Two electrons in an oblate quantum dot

Two electrons in a trap with frequencies 1, 1 and 2.5 have the relative Hamiltonian H = p² + ¼[x² + y² + 6.25z²] + λ/r on ℝ³, in oscillator units, with λ = 20. E₁ ≤ E₂ ≤ … are its singlet levels that are odd in z, with angular momentum 3 about that axis.

Bounds, including ρ, are rounded outwards (lower ones down, upper ones up). Gaps come from the printed numbers.

At λ = 0, the levels 2.5(i + ½) + (j + 1), with i odd and j = 3, 5, …, begin with 7.75 at (1, 3), 9.75 at (1, 5), 11.75 at (1, 7), 12.75 at (3, 3), 13.75 at (1, 9), 14.75 at (3, 5), 15.75 at (1, 11), 16.75 at (3, 7), 17.75 at (1, 13), 17.75 at (5, 3) and 18.75 at (3, 9). The tangent 20/r ≥ 30/3.9 − 10r²/3.9³ takes 0.67432 off each squared trap frequency, leaving modes 2.36129 and 0.57068. So E₁ ≥ 13.516 from 7.69231 + 1.5 × 2.36129 + 4 × 0.57068 and E₂ ≥ 14.658 from 7.69231 + 1.5 × 2.36129 + 6 × 0.57068.

Trial functions are rᵏ Y(l, m = 3) exp(−0.4r²), with θ the angle from the z axis and |l| ≤ k ≤ D. H sends rᵏ to [l(l + 1) − k(k + 1)]rᵏ⁻² + λrᵏ⁻¹ + (1.6k + 2.4)rᵏ + (−0.39 + 1.3125 cos²θ)rᵏ⁺², and between l = 4, 6 and 8, cos²θ has diagonal 3/11, 13/33, 25/57 and couplings √(48/1573) and √(88/1989).

Levels rise with λ, and if Eₙ₊₁ ≥ ρ, a state with mean η < ρ and variance σ² proves Eₙ ≥ η − σ²/(ρ − η). So start from E₁₁ ≥ 18.75, and raise λ while the Ritz value of E₁₀ (D = 28) stays under that.
λ | Ritz values just below η | η − σ²/(ρ − η) | from here on
3 | 15.65, 16.58, 17.59, 18.55 | 18.6566 − (1.3×10⁻⁵)/(18.75 − 18.6566) | E₁₀ ≥ 18.656
3 | 14.62, 15.65, 16.58, 17.59 | 18.549027 − 0.01274/(18.656 − 18.549027) | E₉ ≥ 18.429
5.5 | 14.49, 15.33, 16.37, 17.26 | 18.2813 − 0.00058/(18.429 − 18.2813) | E₈ ≥ 18.277
9 | 14.42, 15.54, 16.30, 17.37 | 18.1965 − 0.0031/(18.277 − 18.1965) | E₇ ≥ 18.157
11.5 | 13.29, 15.12, 16.26, 16.98 | 18.0587 − 0.00011/(18.157 − 18.0587) | E₆ ≥ 18.057
15.5 | 12.63, 14.41, 16.21, 17.37 | 18.0369 − 0.00076/(18.057 − 18.0369) | E₅ ≥ 17.999
17.5 | 13.19, 14.96, 16.75 | 17.9118 − (1.1×10⁻⁵)/(17.999 − 17.9118) | E₄ ≥ 17.911

At λ = 20, take ρ = 17.911. On the lowest three Ritz vectors, each negative eigenvalue μ of H − ρ against (H − ρ)² gives one of Lehmann's lower bounds ρ + 1/μ, from E₃ down. E₁'s gap is relative to its Coulomb shift 6.11.
D | functions | E₃ | E₂ | E₁ | σ² for E₁ | gap | time
6 | 4 | [14.28, 21.15] | ≤ 19.078 | ≤ 14.871 | 3.4 | – | 6 ms
8 | 9 | [14.44, 19.55] | [10.41, 17.07] | ≤ 14.203 | 1.7 | – | 9 ms
12 | 25 | [15.59, 18.09] | [13.84, 15.83] | ≤ 13.888 | 0.23 | – | 20 ms
16 | 49 | [15.81, 17.50] | [14.90, 15.64] | [13.8583, 13.8657] | 0.011 | 0.12% | 30 ms
24 | 121 | [17.3899, 17.3981] | [15.623460, 15.623553] | [13.8649901, 13.8649912] | 4.1×10⁻⁶ | 1.8×10⁻⁵% | 70 ms
32 | 225 | [17.3979187, 17.3979224] | [15.623544808, 15.623544829] | [13.864991017, 13.864991018] | 4.8×10⁻¹⁰ | 1.6×10⁻⁸% | 0.18 s
For E₁ alone, ρ = 14.658 would have served too. E₁'s trial state has weights 0.5608, 0.3124, 0.0992, 0.0227, 0.0042, 0.0007 in l = 4, 6, 8, 10, 12, 14, and under 0.0001 in each other l.